The third electron miniband of a GaAs/AlGaAs superlattice with five layers in 20 nm

At zero in-plane momentum, an electron's envelope u(z) has H = −(d/dz) p (d/dz) + V, with p = (38.1/m) meV nm² for a relative mass m. These model layers repeat without end:

layer | material | d (nm) | V (meV) | m
1 | Al0.3Ga0.7As | 3.5 | 250 | 0.092
2 | GaAs | 5 | 0 | 0.067
3 | Al0.2Ga0.8As | 2 | 165 | 0.084
4 | GaAs | 8 | 0 | 0.067
5 | Al0.1Ga0.9As | 1.5 | 85 | 0.075

Enclose miniband 3 for all Bloch vectors, in meV.

All bounds are rounded outwards (lower ones down, upper ones up). Widths, gaps and percentages come from the printed bounds.

A free (Neumann) cut lets u jump, so it can only lower the levels. A hard (Dirichlet) one forces u = 0, and can only raise them. Neither leaves any dependence on the Bloch vector. Cutting all five interfaces leaves boxes with levels V + p(jπ/d)², from j = 0 if free and j = 1 if hard. Here p ≈ 414.13, 568.66, 453.6, 568.66, 508.0 and pπ²/d² ≈ 333.7, 224.5, 1119, 87.69, 2228. Rounded outwards, the free levels start 0, 0, 85, 87 and the hard ones 88, 225, 351, 584.

Cutting through the middles of layers 1 and 3 leaves two wells.

between layers | lowest free levels ≥ | lowest hard levels ≤
1 and 3 | 51.3, 220.5 | 96.1, 387.6
3 and 1 | 28.1, 116.9, 250.8 | 42.7, 167.7, 362.6

Sorted, these put miniband 3 in [116.9, 167.7] and miniband 4 above 220.5, which proves a gap between them.

Each level is certified by a count. A layer's solution with end values u and w gives ⟨H − E⟩ = a(u² + w²) − 2buw, where q = √(|E − V|/p), a = pq cot qd and b = pq/sin qd (hyperbolic if E < V). Adding these forms gives an exact Schur complement, a cyclic matrix in which neighbouring interfaces couple by −b (the last by +b if u is antiperiodic). So the levels below E number Σ ⌊qd/π⌋, over layers with E > V, plus that matrix's negative pivots (Wittrick–Williams).

By Floquet theory the bottom of miniband 3 is the third periodic level. At E = 137.5, with p and q unrounded in the later columns:

layer | E − V | q | qd | a | b
1 | −112.5 | 0.5212 | 1.824 | 227.385 | 71.513
2 | 137.5 | 0.4917 | 2.459 | −343.713 | 443.090
3 | −27.5 | 0.2462 | 0.492 | 244.829 | 217.872
4 | 137.5 | 0.4917 | 3.934 | 275.823 | −392.771
5 | 52.5 | 0.3215 | 0.482 | 312.001 | 352.157

From the interface before layer 1, the diagonal is 539.386, −116.328, −98.884, 520.652, 587.824 and the corner entry −352.157. These rounded entries have pivots 539, −126, 1462, 488, 0.050, of the same signs as the exact ones, so the count is 1 + 1 = 2 and the bottom is above 137.5.

The top of miniband 3 is the third antiperiodic level. At E = 148:

layer | E − V | q | qd | a | b
1 | −102 | 0.4963 | 1.737 | 218.67 | 74.68
2 | 148 | 0.5102 | 2.551 | −432.54 | 520.81
3 | −17 | 0.1936 | 0.387 | 238.01 | 221.22
4 | 148 | 0.5102 | 4.081 | 212.02 | −359.32
5 | 63 | 0.3522 | 0.528 | 306.56 | 354.94

From the interface before layer 1, the diagonal is 525.23, −213.87, −194.53, 450.03, 518.58 and the corner entry 354.94. These rounded entries have pivots 525, −224, 1014, 402, −0.75, of the same signs as the exact ones, so the count is 1 + 2 = 3 and the top is below 148.

Bisecting on the same count gives the levels for each choice of cut:

cut at | bottom ≥ | top ≤ | excess over the last row's width | time
every interface | 85 | 351 | 2455% | –
every barrier | 116.9 | 167.7 | 388% | 0.3 s
middle of layer 1 only | 136.8 | 148.4 | 11% | 55 ms on average
middle of layer 2 only | 76 | 237 | 1447% | –
middle of layer 3 only | 120.3 | 161.9 | 300% | –
middle of layer 4 only | 78.5 | 157.3 | 657% | –
middle of layer 5 only | 125.2 | 186.1 | 485% | –
no cut | 137.50 | 147.91 | – | 53 ms

The free cut in layer 3 loses about 17 at the bottom. Adding γu² just after it and subtracting γu² just before it changes nothing in the uncut crystal, but makes the bound 132.61 at γ = 130, 137.50 at γ = 260 and 114.85 at γ = 520 meV nm. These γ are chosen from the uncut crystal's edge state, as about half, once and twice its p(du/dz)/u ≈ 260 there.

With no cut, the bottom is also at most 137.51 and the top at least 147.90, so the width lies in [10.39, 10.41]. Miniband 2 ends in [73.08, 73.09], so the gap below lies in [64.41, 64.43]. Miniband 4 starts in [237.22, 237.23], so the gap above lies in [89.31, 89.33].